Casimir bounds for Fe₁₀Gd as an 11-site fragment of the face-centred cubic lattice

Sites 1, 3…11 are Fe³⁺ (s = 5/2); site 2 is Gd³⁺ (s = 7/2). H = Σ J Sᵢ·Sⱼ over 16 bonds (model values, cm⁻¹):
J = 20 on 1–4, 1–6, 3–5, 3–7, 4–6, 4–8, 5–7, 5–9, 6–10, 7–11, 8–10, 9–11
J = 1 on 2–4, 2–5, 2–6, 2–7
Bound E₀, the lowest of its 4.8×10⁸ energies, by splitting H into solvable pieces.

Bounds are rounded outwards (lower ones down, upper ones up). Gaps, the slack and its shares come from the printed numbers.

If H is a sum of pieces, E₀ is at least the sum of their lowest eigenvalues. S(A) sums the spins on the sites A, so S(A)² = Σ s(s+1) + 2Σ Sᵢ·Sⱼ. Two such spins of sizes a and b, coupled to c (written a ⊗ b → c), have S(A)·S(B) = [c(c+1) − a(a+1) − b(b+1)]/2. Images are under the 8 symmetries generated by (5 7)(9 11) and (1 3)(4 5)(6 7)(8 9)(10 11).

Minimizing each bond, E₀ ≥ −12×20×(5/2)×(5/2 + 1) − 4×(5/2)×(7/2 + 1) = −2145. That would need S₄·S(1,2,6,8) = −3×8.75 − 11.25 = −37.5, below its minimum −30.

A star is a site with some of its neighbours. A linear program shares the couplings among stars:
  S₄·S(1,2,6,8) ≥ −(5/2)×(11 + 1) = −30; likewise S₅·S(2,3,7,9), S₆·S(1,2,4,10) and S₇·S(2,3,5,11)
  9 S₄·S(1,6,8) ≥ −9×(5/2)×(15/2 + 1) = −191.25; likewise S₅·S(3,7,9), S₆·S(1,4,10) and S₇·S(3,5,11)
  10 S₁·S(4,6) ≥ −10×(5/2)×(5 + 1) = −150; likewise S₃·S(5,7)
  10 S₈·S(4,10) ≥ −10×(5/2)×(5 + 1) = −150; likewise S₉·S(5,11), S₁₀·S(6,8) and S₁₁·S(7,9)
Pairs in several pieces get their full J: 10 + 9 + 1 = 20 on 1–4, 4–8; 2×9 + 2×1 = 20 on 4–6; 2×10 = 20 on 8–10 (and pairs equivalent by symmetry). So E₀ ≥ −4×30 − 4×191.25 − 2×150 − 4×150 = −1785. No weights do better: ⟨Sᵢ·Sⱼ⟩ = −7.5 on 1–4, 1–6, 3–5, 3–7, 4–6, 5–7; −8.75 on 2–4, 2–5, 2–6, 2–7, 8–10, 9–11; −6.25 on 4–8, 5–9, 6–10, 7–11 obeys all such inequalities at this energy. But it makes S(1,4,6)² = 26.25 + 2×(−3×7.5) = −18.75, below its minimum 0.75.

Adding triangles:
  9.5 S(1,4,6)² ≥ 9.5×(1/2)×(3/2) = 7.125; likewise S(3,5,7)²
  0.5 S(2,4,6)² ≥ 0.5×(1/2)×(3/2) = 0.375; likewise S(2,5,7)²
  S₄·S(1,8) ≥ −(5/2)×(5 + 1) = −15; likewise S₅·S(3,9), S₆·S(1,10) and S₇·S(3,11)
  10 S₈·S(4,10) ≥ −10×(5/2)×(5 + 1) = −150; likewise S₉·S(5,11), S₁₀·S(6,8) and S₁₁·S(7,9)
  9 S₄·S₈ ≥ −9×(5/2)×(5/2 + 1) = −78.75; likewise S₅·S₉, S₆·S₁₀ and S₇·S₁₁
Pairs in several pieces get their full J: 19 + 1 = 20 on 1–4, 4–6; 10 + 9 + 1 = 20 on 4–8; 2×10 = 20 on 8–10 (and pairs equivalent by symmetry). Subtract the squares' s(s+1) terms, 59×8.75 + 1×15.75 = 532. So E₀ ≥ 2×7.125 + 2×0.375 − 4×15 − 4×150 − 4×78.75 − 532 = −1492. Bicliques such as S(1,2)·S(4,6) gain nothing.

S(A)², S(B)² and S(A)·S(B) commute, so mixed pieces are solvable too, bonded or not:
  −(83/20) S(8,10)·S(1,4,6) + S(8,10)² + (57/20) S(1,4,6)² is least at 1 ⊗ 1/2 → 3/2: −(83/20)×(1/2) + 2 + (57/20)×(3/4) = 33/16 [2 images]
  S(1,2)·S(4,6) + (23/20) S(4,6)² is least at 6 ⊗ 3 → 3: (−21) + (23/20)×12 = −36/5 [2 images]
  (183/20) S₄·S(1,6,8) + (83/40) S(1,6,8)² is least at 5/2 ⊗ 11/2 → 3: (183/20)×(−65/4) + (83/40)×(143/4) = −11921/160 [4 images]
  −(63/20) S₄·S(6,10) + 3 S(6,10)² is least at 5/2 ⊗ 1 → 7/2: −(63/20)×(5/2) + 3×2 = −15/8 [4 images]
  9 S₈·S(4,10) + (63/40) S(4,10)² is least at 5/2 ⊗ 5 → 5/2: 9×(−15) + (63/40)×30 = −351/4 [4 images]
Pairs in several pieces get their full J: 183/20 + 57/10 + 83/20 + 1 = 20 on 1–4; 83/20 − 83/20 = 0 on 1–8; 2×183/20 + 57/10 + 23/10 − 2×63/20 = 20 on 4–6; 183/20 + 9 + 6 − 83/20 = 20 on 4–8; 83/20 + 63/20 − 63/20 − 83/20 = 0 on 4–10; 2×9 + 2 = 20 on 8–10 (and pairs equivalent by symmetry). Subtract the squares' s(s+1) terms, (436/5)×(35/4) = 763. So E₀ ≥ 2×33/16 − 2×36/5 − 4×11921/160 − 4×15/8 − 4×351/4 − 763 = −7149/5.

Any state's mean energy bounds E₀ from above. A collinear state with 6, 7, 8, 9 down frustrates 1–4, 2–4, 2–5, 3–5 and gives −10×125 − 2×8.75 + 2×8.75 + 2×125 = −1000. In a coupled state Sᵢ acts as gᵢS(A) (projection theorem), with g = 1 at first. Joining A to B adds the energy K times the product S(A)·S(B), where K = Σ J gᵢgⱼ over the bonds between them:
  Align S(6,8) to 5: g = 1/2.
  Align S(7,9) to 5: g = 1/2.
  S(7,9) with S₁₁, 5 ⊗ 5/2 → 5/2: product (8.75 − 30 − 8.75)/2 = −15, K = 2×20×(1/2) = 20, energy −300; g scales by (30 − 15)/8.75 = 12/7 and −5/7.
  S₅ with S(7,9,11), 5/2 ⊗ 5/2 → 1: product (2 − 8.75 − 8.75)/2 = −7.75, K = 2×20×(6/7) = 240/7, energy −1860/7; g scales by 1/2 and 1/2.
  S(6,8) with S₁₀, 5 ⊗ 5/2 → 5/2: product (8.75 − 30 − 8.75)/2 = −15, K = 2×20×(1/2) = 20, energy −300; g scales by (30 − 15)/8.75 = 12/7 and −5/7.
  S₃ with S(5,7,9,11), 5/2 ⊗ 1 → 3/2: product (3.75 − 8.75 − 2)/2 = −3.5, K = 20×(1/2) + 20×(3/7) = 130/7, energy −65; g scales by (8.75 − 3.5)/3.75 = 7/5 and −2/5.
  S₄ with S(6,8,10), 5/2 ⊗ 5/2 → 1: product (2 − 8.75 − 8.75)/2 = −7.75, K = 2×20×(6/7) = 240/7, energy −1860/7; g scales by 1/2 and 1/2.
  S₁ with S(4,6,8,10), 5/2 ⊗ 1 → 3/2: product (3.75 − 8.75 − 2)/2 = −3.5, K = 20×(1/2) + 20×(3/7) = 130/7, energy −65; g scales by (8.75 − 3.5)/3.75 = 7/5 and −2/5.
  S(1,4,6,8,10) with S₂, 3/2 ⊗ 7/2 → 5: product (30 − 3.75 − 15.75)/2 = 5.25, K = 1×(−1/5) + 1×(−6/35) = −13/35, energy −1.95; g scales by (3.75 + 5.25)/30 = 3/10 and 7/10.
  S(1,2,4,6,8,10) with S(3,5,7,9,11), 5 ⊗ 3/2 → 13/2: product (48.75 − 30 − 3.75)/2 = 7.5, K = 1×(−1/5)×(7/10) + 1×(−6/35)×(7/10) = −0.26, energy −1.95.
So E₀ ≤ −2×300 − 2×1860/7 − 2×65 − 2×1.95 = −88573/70, with S = 13/2.

method | certified E₀ | relative gap to −1318.7
16 bonds | ≥ −2145.0 | 63%
+ 61 stars | ≥ −1785.0 | 35%
+ 4 triangles | ≥ −1492.0 | 13%
+ 4 bicliques | ≥ −1492.0 | 13%
16 pieces as above | ≥ −1429.8 | 8.4%
SDP, ⟨O†O⟩ ≥ 0 for O linear in the spins (15 moments, <0.1 s) | ≥ −1547.7 | 17%
SDP, O quadratic (298 moments, 0.2 s) | ≥ −1333.4 | 1.1%
collinear | ≤ −1000.0 | 24%
coupled | ≤ −1265.3 | 4.0%
matrix-product state (80 multiplets kept, S = 13/2, 2 s) | ≤ −1318.7 | 0

Uncertified ⟨Sᵢ·Sⱼ⟩, averaged over images, in the matrix-product state (coupled state in brackets): −2.94 (−1.63) on 1–4, −2.31 (−0.98) on 2–4, −5.24 (−6.64) on 4–6, −7.27 (−7.07) on 4–8, −7.07 (−7.50) on 8–10. The last split's slack, −1318.7 + 1429.8 = 111.1, divides among its pieces by how far their means in that state (from unrounded correlations) exceed their minima:
piece | mean | minimum | share with images
−3.15 S₄·S(6,10) + 3 S(6,10)² | 8.7 | −1.875 | 38%
−4.15 S(8,10)·S(1,4,6) + S(8,10)² + 2.85 S(1,4,6)² | 22.2 | 2.0625 | 36%
9 S₈·S(4,10) + 1.575 S(4,10)² | −84.9 | −87.75 | 10%
S(1,2)·S(4,6) + 1.15 S(4,6)² | −2.4 | −7.2 | 9%
9.15 S₄·S(1,6,8) + 2.075 S(1,6,8)² | −72.7 | −11921/160 | 7%